Temple's bound for an electron and 6 charges in a centred trigonal bipyramid

Centre 1 (charge 2) is at (0,0,0); centres 2–4 (charge −0.25) are at height z = 0, 4 from the z axis, at azimuths 0°, 120° and 240°; centre 5 (charge −0.25) is at (0,0,4); centre 6 (charge −0.25) is at (0,0,−4). They are held fixed. An electron in ℝ³, at distances r₁, …, r₆ from them, has H = −½Δ − 2/r₁ + 0.25/r₂ + … + 0.25/r₆ in atomic units. We enclose its ground energy E from a trial function's mean ⟨H⟩ and variance σ².

Bounds are rounded outwards (lower ones down, upper ones up), and gaps come from the printed numbers. Each basis's ⟨H⟩ and Eckart's numerator are rounded up, and ρ and Eckart's denominator down.

The point group D₃h makes the sites within {2–4} and {5,6} equivalent. The distances, which the sums use unrounded, are
site | to 1 | to 2 | to 3 | to 4 | to 5 | to 6 | others' charge/distance, summed | ⟨H⟩ in its 1s orbital
1 | 0 | 4 | 4 | 4 | 4 | 4 | −0.313 | −1.69
2 | 4 | 0 | 6.93 | 6.93 | 5.66 | 5.66 | 0.339 | –
5 | 4 | 5.66 | 5.66 | 5.66 | 0 | 8 | 0.336 | –

The ground state has no node, so the group leaves it unchanged, and all trial functions below are invariant too. If ρ is at most the next level of that symmetry, then ⟨(H−E)(H−ρ)⟩ ≥ 0, so E ≥ ⟨H⟩ − σ²/(ρ − ⟨H⟩) once ⟨H⟩ < ρ. Birman–Schwinger with N Sturmian shells on each of the 6 sites and a bounded tail certifies these floors under the first three such levels:
N | lowest | second | third | time
2 | −2.00 | −0.340 | −0.223 | 40 ms
4 | −1.97 | −0.250 | −0.0851 | 70 ms
6 | −1.84 | −0.245 | −0.0599 | 90 ms
8 | −1.78 | −0.238 | −0.0589 | 0.1 s
12 | −1.73 | −0.226 | −0.0585 | 0.9 s
14 | −1.714 | −0.2209 | −0.05812 | 1.5 s
So take ρ = −0.221.

As a first trial function u, add up
2e^(−0.3r₁²) + 10e^(−1.5r₁²) + 9e^(−10r₁²).
With T = −½Δ and V = T − H, normalized u has ⟨T⟩ = 1.81, ⟨V⟩ = 3.47, ‖Tu‖² = 12.53, 2⟨Tu,Vu⟩ = 31.33 and ⟨V²⟩ = 25.19. So ⟨H⟩ is in [−1.66, −1.65] and σ² = ‖Hu‖² − ⟨H⟩² ≈ 12.53 − 31.33 + 25.19 − 2.75, from unrounded integrals, is at most 3.65, which gives E ≥ −1.66 − 3.65/1.429 ≥ −4.22.

Now give each site Gaussians with exponents 0.08×2.5ʲ, j = 0–31 for s, 1–10 for p, 1–6 for d and 2–4 for f, and keep their combinations of that symmetry; the interval integrals take 7.9 s. Temple uses the Ritz vector, and Lehmann's bound is Temple's maximized over the basis, which grows in j or in angular momentum, whichever gives the smaller σ². The split is the percentage of σ² within 0.06 of a site, from 0.06 to 0.6, and beyond 0.6 (uncertified).
basis | size | ⟨H⟩ | σ² ≤ | split | Temple | Lehmann | its gap/(−E)
s, j≤3 | 12 | −1.473 | 3.84 | 36/55/9 | −4.55 | −1.88 | 24%
s, j≤6 | 21 | −1.680 | 3.11 | 86/14/<1 | −3.82 | −1.87 | 11%
s, j≤10 | 33 | −1.687 | 0.636 | 99/1/<1 | −2.13 | −1.82 | 7.9%
s, j≤15 | 48 | −1.6874 | 0.0667 | 100/<1/<1 | −1.733 | −1.724 | 2.2%
s, j≤20 | 63 | −1.68749 | 0.00684 | 99/<1/1 | −1.6922 | −1.6920 | 0.27%
s, j≤25 | 78 | −1.687497 | 0.000741 | 93/1/6 | −1.68801 | −1.68800 | 0.030%
s, j≤31 | 96 | −1.6874975 | 0.000102 | 46/8/46 | −1.687568 | −1.687561 | 0.0038%
sp, j≤31 | 116 | −1.6874980 | 0.000103 | 46/8/46 | −1.687569 | −1.687561 | 0.0037%
spd, j≤31 | 140 | −1.6874986 | 9.93×10⁻⁵ | 47/8/45 | −1.687567 | −1.687560 | 0.0036%
spdf, j≤31 | 155 | −1.6874992 | 9.47×10⁻⁵ | 49/7/44 | −1.687564 | −1.687559 | 0.0035%
In the last row Temple's bound is 9.47×10⁻⁵/1.47 ≈ 6.4×10⁻⁵ under ⟨H⟩, and beats the Sturmian floor −1.714.

Raising the top exponent from 74506 to 7.3×10⁶ divides σ² by 9.8 and lifts Temple's bound by 0.041, while the unrounded ⟨H⟩ moves by 3×10⁻⁸. A missing cusp costs variance in proportion to (charge × ψ)² at the site. The best ψ has |ψ| = 1.6 at {1}, |ψ| = 0.00043 at {2–4} and |ψ| = 0.00043 at {5,6}, which, counting every site, predicts shares of 100%, <1% and <1%; within 0.06 of the sites, the row s, j≤15 has 100%, <1% and <1%. In the row s, j≤3, Lehmann's vector cuts Temple's error, measured from −1.6874992, 15-fold although only 14% of it is the wanted state; 86% is the last row's second Ritz state, at −0.201.

Leaving out some of the 155 functions moves the two unrounded bounds as follows:
left out | ⟨H⟩ rises by | Lehmann falls by
j>10 | 3.2×10⁻⁵ | 0.13
exponents up to 0.2 | 0.00058 | 0.00015
p | 9.3×10⁻⁸ | 2.3×10⁻⁷
d | 3.3×10⁻⁷ | 8.4×10⁻⁷
f | 5.6×10⁻⁷ | 1.2×10⁻⁶
those on {1} | 1.1 | 0.36
those on {2–4} | 4.7×10⁻⁷ | 1.2×10⁻⁶
those on {5,6} | 2.7×10⁻⁷ | 8.8×10⁻⁷

With ρ = −0.34 from N = 2, Temple's last gap would be 7.0×10⁻⁵ in place of 6.4×10⁻⁵. Lehmann's method with two levels under ρ = −0.0582 gives E ≥ −1.687553. Its floor for the second level of this symmetry, with the second Ritz value, puts that level in [−0.2029, −0.2005], which is [1.4845, 1.4871] above E. By Eckart's inequality, at most (⟨H⟩ − E)/(ρ − E) ≤ 5.4×10⁻⁵/1.46 ≤ 3.7×10⁻⁵ of the last Ritz vector's squared norm lies outside the true state. Altogether −1.687553 ≤ E ≤ −1.6874992.